The lowest energy per electron in the pair-hopping model on the Lieb ladder

Spin-½ electrons move on an infinite one-dimensional lattice with sites A, B, C, D and E in each cell. Each cell's bonds, with the far end's cell offset in brackets, are of two types:
  α: A–C, B–D, C–A(1), D–B(1)
  β: A–E, B–E
Coordination numbers are 3 for A and B, and 2 for C, D and E.

  H = Σ_bonds [−t T_ij − W P_ij],

with T_ij = Σ_σ (c†_iσ c_jσ + h.c.), n_i = n_i↑ + n_i↓ and P_ij = c†_i↑ c†_i↓ c_j↓ c_j↑ + h.c. Here t = 1 and W = 2. What is the least x = x_c for which H + xN ≥ 0 at every electron number N? Then −x_c is the infimum of the energy per electron.

Bounds are rounded outwards (lower ones down, upper ones up), and Lanczos's values of Δ up; a tiny safety margin can shift even round values. Percentages come from the printed bounds.

A lower bound on x_c. A pair of energy Δ shows that x_c ≥ −Δ/2. At wave number k the one-electron levels solve ε⁵ − (6 + 4 cos k)ε³ + (10 + 12 cos k + 2 cos 2k)ε = 0. Apply c†_A↑ c†_A↓ + c†_B↑ c†_B↓ + c†_C↑ c†_C↓ + c†_D↑ c†_D↓ + c†_E↑ c†_E↓, summed over the cells R with phase exp(ikR) at k = 0, to the empty lattice. Lanczos's recursion from this state has the diagonal elements −4.8, 4/55, 24/275, 2196/12025, ≈−0.21075 and squared couplings 10.56, 750/121, 10582/1875, ≈9.2156. Numbers marked ≈ are rounded from exact fractions, which the later steps use. Two vectors give Δ = −26/11 − √(17956/3025 + 10.56) ≤ −6.4251, and further ones −6.6277, −6.6579 and −6.6673.
A larger basis has every configuration, up to translation, that H reaches in a few steps from a pair within one site. With 137 of them, the lowest Δ is about −6.669 at k = 0, −6.573 at π/6, −6.300 at π/3, −5.902 at π/2, −5.464 at 2π/3, −5.102 at 5π/6 and −4.953 at π. At k = 0 the proved bounds are:
steps | configurations | x_c is at least
1 | 17 | 3.2192
2 | 35 | 3.3152
3 | 59 | 3.3295
4 | 87 | 3.3337
6 | 137 | 3.3343
9 | 211 | 3.3344
Going on to 287 configurations adds nothing at this precision.
One electron at k = 0 has energy at most −2.4494, so x_c ≥ 2.4494, which is no better.

An upper bound. Spread the terms of one cell of H + xN over equivalent places in a cluster operator h, or in several (I, II, …). The whole is then a positive sum of symmetric copies of these, so if the empty state is lowest in each, it is an exact ground state. The table has the least x for which this was proved, with each type of term's total shared equally and with the shares optimized. In equal sharing, each of several clusters counts once for every symmetric copy that it has per cell. The equivalent sites are A ~ B and C ~ D. Sites are named by position, so B1 is site B of cell 1.
row | sites | bonds | equal weights | optimized | excess over 3.3344 | seconds
(a) | A0 E0; A0 C0 | 1β; 1α | 3.955 | 3.955 | 19% | <0.1
(b) | A0 C0 E0 | 1α 1β | 3.759 | 3.759 | 13% | <0.1
(c) | A0 B0 C0 E0 | 1α 2β | 4.743 | 3.682 | 10% | <0.1
(d) | C0 A1 C1 E1 | 2α 1β | 3.604 | 3.604 | 8.1% | <0.1
(e) | A0 B0 C0 D0 E0 | 2α 2β | 3.678 | 3.678 | 10% | <0.1
(f) | C0 A1 B1 C1 E1 | 2α 2β | 4.551 | 3.520 | 5.6% | <0.1
(g) | C0 D0 A1 B1 C1 E1 | 3α 2β | 3.812 | 3.520 | 5.6% | 0.3
(h) | A0 C0 A1 B1 C1 E1 | 3α 2β | 4.251 | 3.419 | 2.5% | 0.4
(i) | C0 D0 A1 B1 C1 D1 E1 | 4α 2β | 3.509 | 3.509 | 5.2% | 0.4
(j) | A0 C0 A1 B1 C1 E1 A2 | 4α 2β | 4.083 | 3.387 | 1.6% | 0.7
(k) | A0 B0 C0 D0 E0 A1 B1 E1 | 4α 4β | 3.481 | 3.481 | 4.4% | 3

Row (a), with sites numbered from 1 as listed, has bonds β 12 in I and α 12 in II. At x = 3.96, take
  h on I = −2 T_12 − 4 P_12 + 2.64 n_1 + 3.96 n_2.
  h on II = −4 T_12 − 8 P_12 + 5.28 n_1 + 7.92 n_2.
With 1, 2, … electrons the lowest levels are all positive: about 1.19, 0.008, 7.79, 13.20 on I; 2.39, 0.02, 15.59, 26.40 on II. So x_c ≤ 3.96. The table's 3.955 has a separate certificate, not shown, with less rounded coefficients.

Row (b) has bonds α 12, β 13. At x = 3.76, take
  h = −4 T_12 − 2 T_13 − 8 P_12 − 4 P_13 + 7.52 n_1 + 7.52 n_2 + 3.76 n_3.
The levels are all positive: about 2.12, 0.007, 5.20, 8.94, 25.82, 37.60. So x_c ≤ 3.76. The table's 3.759 has a separate certificate.

Row (f) has bonds α 12 24, β 25 35. At x = 3.52, take
  h = −4(T_12 + T_24)/2 − 1.407 T_25 − 0.593 T_35 − 8(P_12 + P_24)/2 − 4.249 P_25 + 0.249 P_35 + 6.926 n_2 + 0.114 n_3 + 7.04(n_1 + n_4)/2 + 3.52 n_5.
The levels are all positive: about 0.0004, 0.002, 0.08, 0.15, 4.24, 6.33, 11.24, 14.15, 26.39, 35.20. So x_c ≤ 3.52.

Row (h) has bonds α 12 23 35, β 36 46. At x = 3.42, take
  h = −0.989 T_12 − 1.998 T_23 − 1.013 T_35 − 1.479 T_36 − 0.521 T_46 − 0.394 P_12 − 6.542 P_23 − 1.064 P_35 − 4.225 P_36 + 0.225 P_46 + 0.513 n_1 + 6.233 n_3 + 0.094 n_4 + 5.728 n_2 + 1.112 n_5 + 3.42 n_6.
The levels are all positive: about 0.0006, 0.002, 0.06, 0.11, 0.71, 1.12, 2.89, 4.06, 9.49, 12.65, 25.81, 34.20. So x_c ≤ 3.42. The table's 3.419 has a separate certificate.

Row (j) is best, and equal weights reach only 3.481. Result: 3.3344 ≤ x_c ≤ 3.387. So no larger complex can lie more than 0.0526 per electron below the best of the trial states. The upper bound comes from row (j), by a separate certificate that is not shown.